A local energy with a node for a well with exponential walls

(a) A particle on the line has H = −d²/dx² + V with V = 9e^(−2x) + (1/2)e^x + 2e^(2x) (ħ²/2m = 1). E₀ < E₁ < … are its levels. Bound the excited level E₁.
(b) As in (a), with V = 9e^(−2x) + (1/2)e^x + 9e^(2x).

Bounds are rounded outwards (lower ones down, upper ones up). Gaps and percentages come from the rounded numbers as printed.

(a) Put y = e^(−x) > 0, so that y′ = −y and V = 9y² + 1/(2y) + 2/y².

Let ξ = P exp(−∫W dx) have one node. States that vanish at ξ's node form a subspace of codimension one, on which Barta's argument works on each side, so E₁ ≥ inf U with U = Hξ/ξ = V + W′ − W² + (2WP′ − P″)/P. W is chosen to cancel the pole, and primes mean d/dx.

Take P = y − 3/4 and W = 21/(16y) − 3y. Then
  2WP′ − P″ = 6y² − y − 21/8 = (6y + 7/2)(y − 3/4)
  V + W′ − W² = 3y + 63/8 + 29/(16y) + 71/(256y²)
  U = 9y + 91/8 + 29/(16y) + 71/(256y²)
  y²(U − 102/5) = 9y³ − 361y²/40 + 29y/16 + 71/256 = (y − 11/20)²(9y + 7/8) + 21y/400 + 81/6400 ≥ 0
so E₁ ≥ 102/5 = 20.4.

Take P = y − 7/10 and W = −3y − 2/5 + 7/(5y). Then
  2WP′ − P″ = 6y² − y/5 − 14/5 = (6y + 4)(y − 7/10)
  V + W′ − W² = 3y/5 + 206/25 + 151/(50y) + 1/(25y²)
  U = 33y/5 + 306/25 + 151/(50y) + 1/(25y²)
  y²(U − 21) = 33y³/5 − 219y²/25 + 151y/50 + 1/25 = (33/5)y(y − 73/110)² + 623y/5500 + 1/25 ≥ 0
so E₁ ≥ 21.

Upper bound. The eigenvalues of H on any two-dimensional subspace, its Ritz values, lie above E₀ and E₁ in turn. Take φ = y⁵ e^(−7y) and the orthogonal χ = (y − 5/7)φ. Matrix elements are taken as (g, Hh) = ∫(g′h′ + Vgh). Averaging over the normalized φ², ⟨yⁿ⁺¹⟩/⟨yⁿ⟩ = (n + 10)/14, so ⟨1/y²⟩ = 49/18, ⟨1/y⟩ = 14/9, ⟨y⟩ = 5/7, ⟨y²⟩ = 55/98, ⟨y³⟩ = 165/343 and ⟨y⁴⟩ = 2145/4802. Then
  (φ, Hφ) = ⟨58y² − 70y + 25 + 1/(2y) + 2/y²⟩ = 1595/49 − 50 + 25 + 7/9 + 49/9 = 6074/441
  (φ, Hχ) = ⟨58y³ − 829y²/7 + 80y − 243/14 + 23/(14y) − 10/(7y²)⟩ = 9570/343 − 45595/686 + 400/7 − 243/14 + 23/9 − 35/9 = −115/1029
  (χ, Hχ) = ⟨58y⁴ − 1168y³/7 + 8604y²/49 − 1093y/14 + 688/49 − 255/(98y) + 50/(49y²)⟩ = 62205/2401 − 192720/2401 + 236610/2401 − 5465/98 + 688/49 − 85/21 + 25/9 = 51581/43218
  ‖χ‖² = ⟨y² − 10y/7 + 25/49⟩ = 55/98 − 50/49 + 25/49 = 5/98
The Ritz values solve (E − 6074/441)(E − 51581/2205) = 5290/21609, so E₀ ≤ 27317/1470 − √((21211/4410)² + 5290/21609) < 13.75 and E₁ ≤ 27317/1470 + √((21211/4410)² + 5290/21609) < 23.42.

So 21.00 ≤ E₁ ≤ 23.42, a gap of 26% of the spacing E₁ − E₀ (9.22). Numerically (uncertified) E₁ ≈ 22.826. On the same scale the lower bounds 20.40 and 21.00 miss it by 26% and 20%, and the upper by 6.4%.

(b) Put y = e^(−x) > 0, so that y′ = −y and V = 9y² + 1/(2y) + 9/y².

Take P = y − 1 and W = 5/(2y) − 3y. Then
  2WP′ − P″ = 6y² − y − 5 = (6y + 5)(y − 1)
  V + W′ − W² = 3y + 15 + 3/y + 11/(4y²)
  U = 9y + 20 + 3/y + 11/(4y²)
  y²(U − 104/3) = 9y³ − 44y²/3 + 3y + 11/4 = (y − 1)²(9y + 2) + (4/3)(y − 3/4)² ≥ 0
so E₁ ≥ 104/3 > 34.66.

Take P = y − 1 and W = −3y − 1/2 + 3/y. Then
  2WP′ − P″ = 6y² − 6 = (6y + 6)(y − 1)
  V + W′ − W² = 71/4 + 13/(2y)
  U = 6y + 95/4 + 13/(2y)
  y(U − 181/5) = 6y² − 249y/20 + 13/2 = 6(y − 83/80)² + 133/3200 ≥ 0
so E₁ ≥ 181/5 = 36.2.

Upper bound. Take φ = y⁷ e^(−7y) and the orthogonal χ = (y − 1)φ. Averaging over the normalized φ², ⟨yⁿ⁺¹⟩/⟨yⁿ⟩ = (n + 14)/14, so ⟨1/y²⟩ = 49/39, ⟨1/y⟩ = 14/13, ⟨y⟩ = 1, ⟨y²⟩ = 15/14, ⟨y³⟩ = 60/49 and ⟨y⁴⟩ = 510/343. Then
  (φ, Hφ) = ⟨58y² − 98y + 49 + 1/(2y) + 9/y²⟩ = 435/7 − 98 + 49 + 7/13 + 147/13 = 2274/91
  (φ, Hχ) = ⟨58y³ − 163y² + 154y − 97/2 + 17/(2y) − 9/y²⟩ = 3480/49 − 2445/14 + 154 − 97/2 + 119/13 − 147/13 = −176/637
  (χ, Hχ) = ⟨58y⁴ − 228y³ + 332y² − 419y/2 + 57 − 35/(2y) + 9/y²⟩ = 29580/343 − 13680/49 + 2490/7 − 419/2 + 57 − 245/13 + 147/13 = 24357/8918
  ‖χ‖² = ⟨y² − 2y + 1⟩ = 15/14 − 2 + 1 = 1/14
The Ritz values solve (E − 2274/91)(E − 24357/637) = 61952/57967, so E₀ ≤ 40275/1274 − √((8439/1274)² + 61952/57967) < 24.91 and E₁ ≤ 40275/1274 + √((8439/1274)² + 61952/57967) < 38.32.

So 36.20 ≤ E₁ ≤ 38.32, a gap of 16% of the spacing E₁ − E₀ (13.0). Numerically (uncertified) E₁ ≈ 37.727. On the same scale the lower bounds 34.66 and 36.20 miss it by 24% and 12%, and the upper by 4.6%.